Rotational levels of ¹²C³⁵Cl⁺ up to J = 80

For the ¹Σ⁺ state of ¹²C³⁵Cl⁺, let ρ = r/(1.545 Å) > 0 be the scaled bond length and z = 1 − 1/ρ. At rotational quantum number J, in cm⁻¹,

H_J = 0.7905(−d²/dρ² + J(J + 1)/ρ²) + V, V = 439700z² − 428000z³ − 351000z⁴ − 93000z⁵ + 8100000z⁶.

The constant B = 0.7905 belongs to the reduced mass 8.9341 u. V was fitted to CCSD(T)/def2-TZVPP energies from 1.34 to 1.87 Å (rms error 4 cm⁻¹ about its unrounded minimum) and made to keep a single well outside that range; the rounded numbers define H_J.

Bound the lowest eigenvalue E(J) for J ≤ 80, and the rotational constant B₀ = 0.7905⟨1/ρ²⟩ of the J = 0 state. All claims are about this model, not about experiment.

Bounds, including the coefficients of linear ones, the range of B₀'s percentage change and any figure marked "at least", are rounded outwards (lower ones down, upper ones up). Gaps and percentages come from the printed numbers.

By Sturm's theorem V ≥ 339700z² for all z < 1. The right side is Kratzer's potential, 339700/ρ² − 679400/ρ + 339700. Its 1/ρ² term joins the centrifugal one, leaving a Coulomb problem at any J. With g = 339700/0.7905 = 429728.020 and n = ½ + √(g + (J + ½)²),

E(J) ≥ 339700·(1 − g/n²).

At J = 0, n = 656.036628 and E ≥ 517; at J = 80, n = 660.960650 and E ≥ 5552. The curve 339000z², also under V and with its own g = 428842.505, gives a lower bound β on the next level when n is raised by 1.

Trial functions ρ^p exp(−bρ) have rational moments. For J = 0 take p = 744.7 and b = 743, so that (1489.4 − k)⟨zᵏ⁺¹⟩ = (3.4 − 2k)⟨zᵏ⟩ + k⟨zᵏ⁻¹⟩ and ⟨z⟩ = 0.00228, ⟨z²⟩ = 0.000674010, ⟨z³⟩ = 2.798×10⁻⁶, ⟨z⁴⟩ = 1.36×10⁻⁶, ⟨z⁵⟩ = 3.34×10⁻⁹ and ⟨z⁶⟩ = 4.55×10⁻⁹. The kinetic energy is 0.7905·743²/1488.4 = 293.197 and ⟨V⟩ = 296.362 − 1.197 − 0.476 − 0.0003 + 0.037. The sum ε, rounded up below, is an upper bound, and with the variance σ² Temple's lower bound is ε − σ²/(β − ε).

J | Kratzer's bound | p | b | ε | σ² | β | Temple's bound
0 | 517 | 744.7 | 743 | 587.93 | 334 | 1547 | 587.57
20 | 848 | 744.3 | 742 | 918.37 | 333 | 1877 | 918.01
40 | 1806 | 743.9 | 740 | 1875.37 | 333 | 2830 | 1875.01
60 | 3380 | 739.6 | 733 | 3450.59 | 339 | 4397 | 3450.22
80 | 5552 | 736.4 | 726 | 5630.24 | 340 | 6559 | 5629.86

At J = 80 the gap between the bounds, relative to the rotational energy 5042, is 1.6% with Kratzer's curve (200 ms) and 0.0075% with Temple's (70 ms, given β). Mixing in the powers ρ^(p−2) to ρ^(p+2) gives [5630.13069, 5630.13086], or 3.4×10⁻⁶% (3 ms, given β, p and b), and with ρ^(p−4) to ρ^(p+4) the gap is 2.0×10⁻⁷% (7 ms). Those nine functions give 587.82743 ≤ E(0) ≤ 587.82744, 918.26644 ≤ E(20) ≤ 918.26645, 1875.26489 ≤ E(40) ≤ 1875.26490, 3450.48708 ≤ E(60) ≤ 3450.48709 and 5630.13083 ≤ E(80) ≤ 5630.13084.

H_J is linear in λ = J(J + 1), so E is a minimum of linear functions and concave in λ. It lies above the chord from λ = 0 to 6480, and below the line given by the J = 0 trial function, whose ⟨1/ρ²⟩ is 1486²/(1489.4·1488.4). For all 81 values of J at once,

587.82 + 0.778133λ ≤ E(J) ≤ 587.93 + 0.787424λ.

At J = 40 (λ = 1640) this reads 1863.95812 ≤ E ≤ 1879.30536. The chord loses 11 there, against 69 for Kratzer's curve.

B₀ is the slope at λ = 0, so it lies between the slopes of the chords on either side. The operator is just as well defined for the unphysical λ = ±¼. Thirteen functions give E ≥ 587.630597801 at λ = −¼, E ≤ 587.827437255 at 0 and E ≥ 588.024276529 at ¼, so 0.78735709 ≤ B₀ ≤ 0.78735782. Zero-point motion thus changes the rotational constant of ¹²C³⁵Cl⁺ by −0.3976% to −0.3974%. Dunham's first-order estimate, with ω = 2√(0.7905·439700) and a₁ = −428000/439700 − 2, is B + 3B²(1 + a₁)/ω = 0.78736253, too high by at least 4.7×10⁻⁶.

Concavity also makes the rigid rotor E(0) + B₀λ an upper bound. Its certified excess, beside the usual centrifugal estimate (0.7905²/439700)λ², is:

J | excess | estimate
20 | [0.25095, 0.25129] | 0.250695
40 | [3.8281, 3.8294] | 3.82239
60 | [19.0672, 19.0700] | 19.0375
80 | [59.7705, 59.7753] | 59.6757

At J = 80 the estimate is too low by at least 0.094.

Gaps and ratios use the printed bounds unless stated. Intermediate decimals and uncertified values are each rounded from full precision.